Band minimum with Rashba spin–orbit coupling and a Zeeman term, in a rectangular lattice with plane group p2gg

A spin-½ particle in the infinite plane has H = p² + 1.5 p₁σy − 1.5 p₂σx + σz + V, where p₁ and p₂ are the components of −i∇ along ∇x and across it (on the side of ∇y), and

V = −1.5 C₁ − 0.6 C₂ + C₃
C₁ = cos x cos y
C₂ = cos 2x
C₃ = sin x sin 2y

The coordinates are the phases bᵢ·r of the cell's reciprocal basis, so ∇² = ∂x² + 0.75∂y², with energies in units of ħ²b₁²/2m. Reciprocal vectors G = (h, j) have integer entries, and |G|² = h² + 0.75j². Bound its least energy E₁ over all Bloch vectors.

Bounds are rounded outwards (lower ones down, upper ones up), and squared distances are rounded up. Percentages come from the printed numbers.

Term by term V ≥ −(1.5×1 + 0.6×1 + 1×1) = −3.1, and subdividing the cell proves V ≥ v = −2.11. First bound E₀, the least energy of p² + V, whose eigenfunction is positive and so fully symmetric.

function | t = p² | mean square
f₁ = 1 | 0 | 1
f₂ = cos x cos y | 1.75 | 1/4
f₃ = cos 2y | 3 | 1/2
f₄ = cos 2x | 4 | 1/2
f₅ = sin x sin 2y | 4 | 1/4
f₆ = sin 2x sin y | 4.75 | 1/4
f₇ = cos 2x cos 2y | 7 | 1/4
f₈ = cos 3x cos y | 9.75 | 1/4
f₉ = sin 2x sin 3y | 10.75 | 1/4

C₁f₁ = f₂
C₂f₁ = f₄
C₃f₁ = f₅
Vf₁ = −1.5 f₂ − 0.6 f₄ + f₅
C₁f₂ = (1/4) f₁ + (1/4) f₃ + (1/4) f₄ + (1/4) f₇
C₂f₂ = (1/2) f₂ + (1/2) f₈
C₃f₂ = (1/4) f₆ + (1/4) f₉
Vf₂ = −0.375 f₁ − 0.3 f₂ − 0.375 f₃ − 0.375 f₄ + 0.25 f₆ − 0.375 f₇ − 0.3 f₈ + 0.25 f₉

Orthogonal to f₁ and f₂, p² + V ≥ t + v ≥ 3 − 2.11 = 0.89. So E = −0.595 is a lower bound if the Schur complement of p² + V − E on f₁ and f₂ is nonnegative. Each other function lowers that by at most the product of its couplings over t + v − E, which leaves [[a, b], [b, c]], with
a = 0.595 − 0.43/2.485 ≥ 0.4219
c = 0.51125 − 0.0703125/1.485 − 0.0703125/2.485 − 0.015625/3.235 − (9/256)/5.485 − 0.0225/8.235 − 0.015625/9.235 ≥ 0.4199
|b| = |−0.375 − 0.1125/2.485| ≤ 0.4203
As a > 0 and ac ≥ b², E₀ ≥ −0.595. From above, f₁ + u f₂ has energy (−0.75 u + 0.3625 u²)/(1 + 0.25 u²), and u = 0.85 gives E₀ ≤ −0.318. More functions give −0.463 ≤ E₀ ≤ −0.462.

Without V the least energy is min [p² − √(2.25 p² + 1)] = −145/144, so E₁ ≥ −3.12. Multiplying the minimizing spinor plane wave by that eigenfunction gives E₁ ≤ E₀ − 145/144 ≤ −1.46. Completing squares, H = (p₁ + 0.75σy)² + (p₂ − 0.75σx)² − 1.125 + 1σz + V. A gauge field, even a matrix one, can't bring the kinetic energy below that of the spinor's modulus, so this diamagnetic inequality gives E₁ ≥ E₀ − 1.125 − 1 ≥ −2.59. Or give a share s of p² to the spin terms and the rest to V, and add the two parts' least energies. These rows include the best of s = 0.1, 0.2, …, 0.9:

s | spin part ≥ | lattice part ≥ | E₁ ≥
0.4 | −1.59 | −0.72 | −2.31
0.6 | −1.21 | −0.93 | −2.14
0.8 | −1.06 | −1.25 | −2.31

V's symmetries, with the spin turned to match and time reversed for each reflection, leave 1/4 of the zone, a quadrilateral with corners Γ = (0, 0), Y = (0, 1/2), X = (1/2, 0) and S = (1/2, 1/2). Keep 142 spinor waves, and use H ≥ p² − 1.5 |p| − 3.11 on the rest, with |p| ≥ |G| − max |k|, in a Schur complement at energy 0.5, to get a lower matrix. Cut the domain into cells, and let μ be the lower matrix's least eigenvalue at k, which is at most the lowest band there. For any point c, μ − |k − c|² is concave in k, so its least value at the corners bounds the whole cell. With rounded entries, eight triangles give E₁ ≥ −1.87:

corners | μ there | c | squared distance to c | least difference
Γ, (0, 1/4), (1/4, 1/4) | −1.84, −1.83, −1.83 | (0.11, 0.11) | 0.03, 0.03, 0.04 | −1.87
Γ, (1/4, 0), (1/4, 1/4) | −1.84, −1.83, −1.83 | (0.11, 0.11) | 0.03, 0.03, 0.04 | −1.87
(0, 1/4), Y, (1/4, 1/4) | −1.83, −1.82, −1.83 | (0.12, 0.35) | 0.03, 0.04, 0.03 | −1.86
(1/4, 0), X, (1/4, 1/4) | −1.83, −1.82, −1.83 | (0.36, 0.12) | 0.03, 0.04, 0.03 | −1.86
(1/4, 1/4), Y, (1/4, 1/2) | −1.83, −1.82, −1.82 | (0.14, 0.36) | 0.03, 0.04, 0.03 | −1.86
(1/4, 1/4), (1/4, 1/2), S | −1.83, −1.82, −1.82 | (0.36, 0.36) | 0.03, 0.03, 0.04 | −1.86
(1/4, 1/4), X, (1/2, 1/4) | −1.83, −1.82, −1.82 | (0.36, 0.14) | 0.03, 0.04, 0.03 | −1.86
(1/4, 1/4), (1/2, 1/4), S | −1.83, −1.82, −1.82 | (0.36, 0.36) | 0.03, 0.03, 0.04 | −1.86

Ritz's value at Γ gives E₁ ≤ −1.83169. The slack is the distance to the best upper bound, as a share of E₀ − E₁ ≈ 1.37. Now bisect the worst cell repeatedly, each half keeping its parent's bound if that is better. Here the corner values and distances aren't rounded.

method | E₁ ≥ | slack | time
diamagnetic | −2.59 | 55% | –
sharing, s = 0.6 | −2.14 | 23% | –
two triangles | −1.94 | 7.9% | 40 ms
eight triangles | −1.856 | 1.8% | 0.2 s
30 triangles | −1.8354 | 0.27% | 0.9 s
120 triangles | −1.83185 | 0.012% | 3.6 s

So −1.83185 ≤ E₁ ≤ −1.83169. The spin terms gain between 1.35 and 1.37 times what they do without V. At other couplings:

spin–orbit terms times | E₀ − E₁ | without V | a near-best k
0.5 | [1.06, 1.07] | 1.00 | (0, 0)
1 | [1.36, 1.37] | 1.01 | (0, 0)
1.5 | [2.02, 2.03] | 1.46 | (0, 0)